Delsarte–Yudin bounds for 97 axes on ℝP³ with the Coulomb repulsion 1/r

N = 97 undirected axes in ℝ⁴ act as classical particles. Two at an angle θ have the distance r = sin θ. (As unit quaternions they are orientations of a rigid body, and θ is half the rotation angle.) The energy E sums 1/r over all 4656 pairs, and E₀ is its minimum.

Bounds are rounded outwards (lower ones down, upper ones up). Gaps come from the printed bounds, and shares of the gap are rounded so that they add up.

With t = cos²θ, a pair has f(t) = 1/(1 − t)^(1/2). The zonal polynomials of ℝP³ are P₁ = (4t − 1)/3, P₂ = (16t² − 12t + 1)/5, P₃ = (64t³ − 80t² + 24t − 1)/7, P₄ = (256t⁴ − 448t³ + 240t² − 40t + 1)/9, P₅ = (1024t⁵ − 2304t⁴ + 1792t³ − 560t² + 60t − 1)/11, P₆ = (4096t⁶ − 11264t⁵ + 11520t⁴ − 5376t³ + 1120t² − 84t + 1)/13, … By the addition theorem, each structure factor S_k = 1 + (2/97) Σ_pairs P_k(t) is a sum of squares. For h = Σ c_k P_k,
E = 4704.5 c₀ − 48.5 h(1) + Σ_pairs (f − h) + 48.5 Σ_(k≥1) c_k S_k,
so E₀ ≥ 4704.5 c₀ − 48.5 h(1) if h ≤ f and c₁, c₂, … ≥ 0.

Where should h touch f? The uniform moments are ⟨t^j⟩ = 1/4, 1/8, 5/64, 7/128, 21/512, 33/1024, 429/16384, … If S₁ to S_m vanished, a particle's 96 partners would have Σ t^j = 97⟨t^j⟩ − 1 = 93/4, 89/8, 421/64, 551/128, 1525/512, 2177/1024, 25229/16384, … up to j = m. Rule m, the Gauss or Radau quadrature for these sums, puts w partners at each root t of a polynomial. As f's derivatives are nonnegative, its Hermite interpolant there is an h ≤ f. Each has c_k ≥ 0, and proves E₀ ≥ 48.5 Σ w f. The last column is the rule's own 1 + Σ w P_(m+1)(t), which no real configuration can make negative. All entries are calculated from the unrounded t and w.
m | polynomial | t (w) | f(t) | lower bound | S_(m+1)
1 | 128t − 31 | 0.242 (96) | 1.149 | 5348 | −18
2 | t(186t − 89) | 0 (47.41), 0.478 (48.59) | 1.000, 1.385 | 5562 | −11
3 | 1392t² − 984t + 77 | 0.090 (68.24), 0.617 (27.76) | 1.048, 1.616 | 5644.9 | −7.7
4 | t(1232t² − 1136t + 195) | 0 (30.84), 0.228 (47.15), 0.694 (18.01) | 1.000, 1.138, 1.808 | 5677.4 | −4.7
5 | 3968t³ − 4400t² + 1152t − 41 | 0.042 (48.86), 0.336 (33.57), 0.731 (13.58) | 1.022, 1.227, 1.928 | 5688.19 | −1.6
6 | t(656t³ − 792t² + 250t − 17) | 0 (18.54), 0.094 (36.8), 0.375 (28.09), 0.739 (12.56) | 1.000, 1.050, 1.264, 1.958 | 5689.75 | 3.6
At m = 7, 3328t⁴ − 1792t³ − 1200t² + 560t − 23 has a root outside (0, 1). Rule 6 has S₈ = 4.2, S₉ = −4.6, S₁₀ = 3.0, S₁₁ = 0.16, S₁₂ = 1.6.

For an explicit h of degree 5, round the nodes to 0.04, 0.04, 0.34, 0.34, 0.73, 0.73 (doubled where h is tangent). Calculated unrounded and shown to 5 decimals, f's divided differences are
order 0: 1.02062, 1.02062, 1.23091, 1.23091, 1.9245, 1.9245
order 1: 0.53157, 0.70098, 0.93251, 1.77843, 3.56389
order 2: 0.56469, 0.77177, 2.16901, 4.57812
order 3: 0.69026, 2.02499, 6.17719
order 4: 1.93439, 6.01768
order 5: 5.91782
h = 1.02062 + 0.53157(t − 0.04) + 0.56469(t − 0.04)² + 0.69026(t − 0.04)²(t − 0.34) + 1.93439(t − 0.04)²(t − 0.34)² + 5.91782(t − 0.04)²(t − 0.34)²(t − 0.73)
= 0.99944 + 0.53203t − 0.19576t² + 3.51883t³ − 6.88316t⁴ + 5.91782t⁵
= 1.24919 + 1.07524 P₁ + 0.7918 P₂ + 0.48328 P₃ + 0.22612 P₄ + 0.06357 P₅.
Here f − h = (t − 0.04)²(t − 0.34)²(t − 0.73)² f⁽⁶⁾(ξ)/720 ≥ 0, h(1) = 3.8892 and E₀ ≥ 5688.1.

Rule 6 violates S₉ ≥ 0. Linear programs go further, with h ≤ f proved in interval arithmetic.
degree | k > 6 held at S_k ≈ 0 | nearest shells t (w) with w ≥ 0.01, uncertified | lower bound | next S_k ≤ −0.002 (k ≤ 22) | seconds
9 | 9 | 0.151 (23.57), 0.39 (24.92), 0.741 (12.34) | 5689.94 | S₁₀ = −2.5 | 0.06
10 | 9, 10 | 0.237 (18.44), 0.415 (19.15), 0.742 (12.12) | 5690.07 | S₁₁ = −0.51 | 0.07
11 | 9, 10, 11 | 0.259 (18.26), 0.423 (17.34), 0.742 (12.08) | 5690.09 | S₁₄ = −0.32 | 0.07
14 | 9, 10, 11, 14 | 0.26 (18.17), 0.423 (17.25), 0.742 (12.08) | 5690.09 | S₁₆ = −0.25 | 0.09
22 | 9, 10, 11, 16, 17 | 0.261 (18.06), 0.423 (17.17), 0.742 (12.08) | 5690.09 | – | 0.1

The best of 1000 numerical descents has, numerically, 51 kinds of site, with t from 0 to 0.793. Its verified energy gives 5690.09 ≤ E₀ ≤ 5691.11. Random positions average 5928.2, so the correlation energy (the amount that the upper bound saves) is 237.1. Relative to the correlation energy, the gap is 145% at degree 1, 54% at 2, 19% at 3, 5.8% at 4, 1.2% at 5, 0.57% at 6, 0.49% at 9, 0.44% at 10, 0.43% at 11, 0.43% at 14 and 0.43% at 22.

Of the remaining gap of 1.02, Σ (f − h) supplies 37.5% (all shares are uncertified, and from unrounded values). Here the trial's pairs are assigned to the relaxed optimum's nearest shell in t:
r | partners, relaxed | partners, trial | share of gap
0.508 | 12.1 | 12.47 | 34.8%
0.759 | 17.2 | 17.44 | 2.5%
0.860 | 18.1 | 17.92 | 0.2%
0.957 | 19.5 | 16.14 | under 0.1%
0.981 | 15.5 | 18.43 | under 0.1%
0.997 | 13.7 | 13.59 | under 0.1%
The S_k supply 62.5%, with 6.6% from those that the next table leaves out. Forbidding P_k at degree 22 adds the last column to the relative gap. A 0 means zero within the solvers' tolerance.
k | c_k | relaxed S_k | trial S_k | share of gap | loss
1 | 1.10 | 0 | 2.7×10⁻⁶ | under 0.1% | 372%
2 | 0.841 | 0 | 0.00058 | 2.4% | 123%
4 | 0.297 | 0 | 0.0024 | 3.5% | 17%
5 | 0.121 | 0 | 0.018 | 10.3% | 4.9%
6 | 0.0289 | 0 | 0.24 | 33.3% | 0.32%
7 | 0 | 4.4 | 4.1 | 0% | 0
8 | 0 | 1.2 | 0.91 | 0% | 0
9 | 0.00371 | 0 | 0.13 | 2.3% | 0.13%
10 | 0.00312 | 0 | 0.27 | 4.1% | 0.063%

No slack term can exceed the gap, so a ground state has every r ≥ 0.22 (by interval bounds on the last f − h; the trial's least is 0.455) and S₁ ≤ 1.02/(48.5c₁) ≤ 0.020.